Spin-polarized electrons in the n = 1 Landau level at ν = 1/7 with Coulomb repulsion: bounds in the thermodynamic limit

Spin-polarized electrons are restricted to the n = 1 Landau level of the infinite plane, at filling ν = 1/7. In units of the magnetic length ℓ and e²/ℓ, the potential's Fourier transform is 2πf(q)/q with f = 1, the level's form factor is F(q) exp(−q²/4) with F = 1 − (1/2) q², and a uniform background cancels the q = 0 term. Bound e, the least energy per particle of a translation-invariant state.

Bounds are rounded outwards (lower ones down, upper ones up). Gaps come from the printed numbers.

A full level has the exchange energy −X, with X = ½∫ f F² exp(−q²/2) dq ≈ 0.47000 (rounded up), and uniform Hartree–Fock has e₀ = −νX ≈ −0.0671. Fourier components b_G of the local filling add Σ b_G² U(G)/(2ν), where U is the direct minus the exchange potential. These periodic states (the crystals are triangular), averaged over translations, bound e from above. Each shows its first shells with |b_G| > 0.002, with U at the unrounded G, and r collects the other shells and the rounding.
Stripes of wave number 1.05, G ≈ 1.05, 2.10, 3.15: e₀ + (7/2)·[2·0.138²·(−0.477) + 2·0.124²·(−0.425) + 2·0.103²·(−0.369) + r] ≤ −0.221, with r ≈ −0.005.
Electron crystal, G ≈ 1.02, 1.76, 2.04: e₀ + (7/2)·[6·0.110²·(−0.462) + 6·0.066²·(−0.459) + 6·0.051²·(−0.430) + r] ≤ −0.2611, with r ≈ −0.0032.
Two-electron bubbles, G ≈ 0.72, 1.25, 1.44: e₀ + (7/2)·[6·0.109²·(−0.132) + 6·0.059²·(−0.516) + 6·0.041²·(−0.505) + r] ≤ −0.181, with r ≈ −0.0074.
Three-electron bubbles, G ≈ 0.59, 1.02, 1.18: e₀ + (7/2)·[6·0.109²·0.199 + 6·0.058²·(−0.462) + 6·0.039²·(−0.510) + r] ≤ −0.093, with r ≈ −0.0078.

The pair projector on relative angular momentum m has the Fourier transform 4π L_m(q²) exp(−q²/2), with Laguerre's L_m. A positive-definite interaction costs at least its Hartree energy less its self-energy, which for that projector is ν − (−1)^m per particle. Pairs with even m don't occur, so their energies can be changed freely, and the others can be lowered. So add any pair energies w_m with w_m ≤ 0 for odd m and P(q) = f F² + 2q Σ w_m L_m(q²) ≥ 0 for q ≥ 0. Then e ≥ −X − (6/7) Σ_even w_m + (8/7) Σ_odd w_m.
With w₀, …, w₄ = −0.177, −0.053, −0.123, −0.026, 0, Σ w_m L_m(x) = −0.379 + 0.377 x − 0.201 x²/2! + 0.026 x³/3!, at x = q². An exact root count shows P ≥ 0, with local minima of 0.00091 at q ≈ 1.25 and 0.014 at q ≈ 2.68. So e ≥ −0.47 + (−6/7)·(−0.3) + (8/7)·(−0.079) ≥ −0.3032.
With w₀, …, w₈ = −0.2742, −0.114, −0.1729, −0.06, −0.0268, −0.0124, −0.0048, −0.0016, 0.0001, Σ w_m L_m(x) = −0.6666 + 0.8482 x − 0.7405 x²/2! + 0.4376 x³/3! − 0.2098 x⁴/4! + 0.0692 x⁵/5! − 0.0132 x⁶/6! + 0.0008 x⁷/7! + 0.0001 x⁸/8!, at x = q². An exact root count shows P ≥ 0, with local minima of 0.00021 at q ≈ 1.06, 0.00040 at q ≈ 2.04, 0.029 at q ≈ 3.11 and 4.0 at q ≈ 4.25. So e ≥ −0.47 + (−6/7)·(−0.4786) + (8/7)·(−0.188) ≥ −0.2747.

The table gives the best such bound, with w_m to six places, as more m are used, so its rows are separate certificates that can beat the more coarsely rounded working above. It also describes the dual optimum (uncertified): the rings where P = 0, which carry all its structure factor, and its pairs per particle in each channel, which would be 2/7 without correlations.
m ≤ | e ≥ | gap | first rings, q | pairs, m = 1, 3, … | time
0 | −0.4700 | 108% | – | – | 40 ms
2 | −0.4700 | 108% | – | – | 0.1 s
4 | −0.3026 | 21% | 1.24, 2.69 | 0, 0 | 0.3 s
6 | −0.2807 | 10% | 1.12, 2.26, 3.62 | 0, 0, 0 | 0.4 s
8 | −0.2740 | 6.6% | 1.06, 2.04, 3.13 | 0, 0, 0, 0 | 0.5 s
12 | −0.2716 | 5.4% | 1.02, 1.89, 2.78 | 0, 0, 0, 0 | 0.3 s
20 | −0.2715 | 5.4% | 1.02, 1.88, 2.72 | 0, 0, 0, 0 | 0.6 s
32 | −0.2712 | 5.2% | 1.02, 1.78, 2.11 | 0, 0, 0, 0 | 0.9 s
So −0.2712 ≤ e ≤ −0.2611, with the lower bound from the row m ≤ 32, whose own certificate isn't printed. Gaps are shares of e₀ − (−0.2611) = 0.194, and include the trial state's error.

Other fillings, with m ≤ 20:
ν | e ≥ | e ≤ | best state tried
1/6 | −0.2883 | −0.2745 | electron crystal
1/4 | −0.3307 | −0.3025 | electron crystal
1/3 | −0.3545 | −0.3164 | electron crystal
2/5 | −0.3691 | −0.3322 | two-electron bubbles
1/2 | −0.3896 | −0.3533 | two-electron bubbles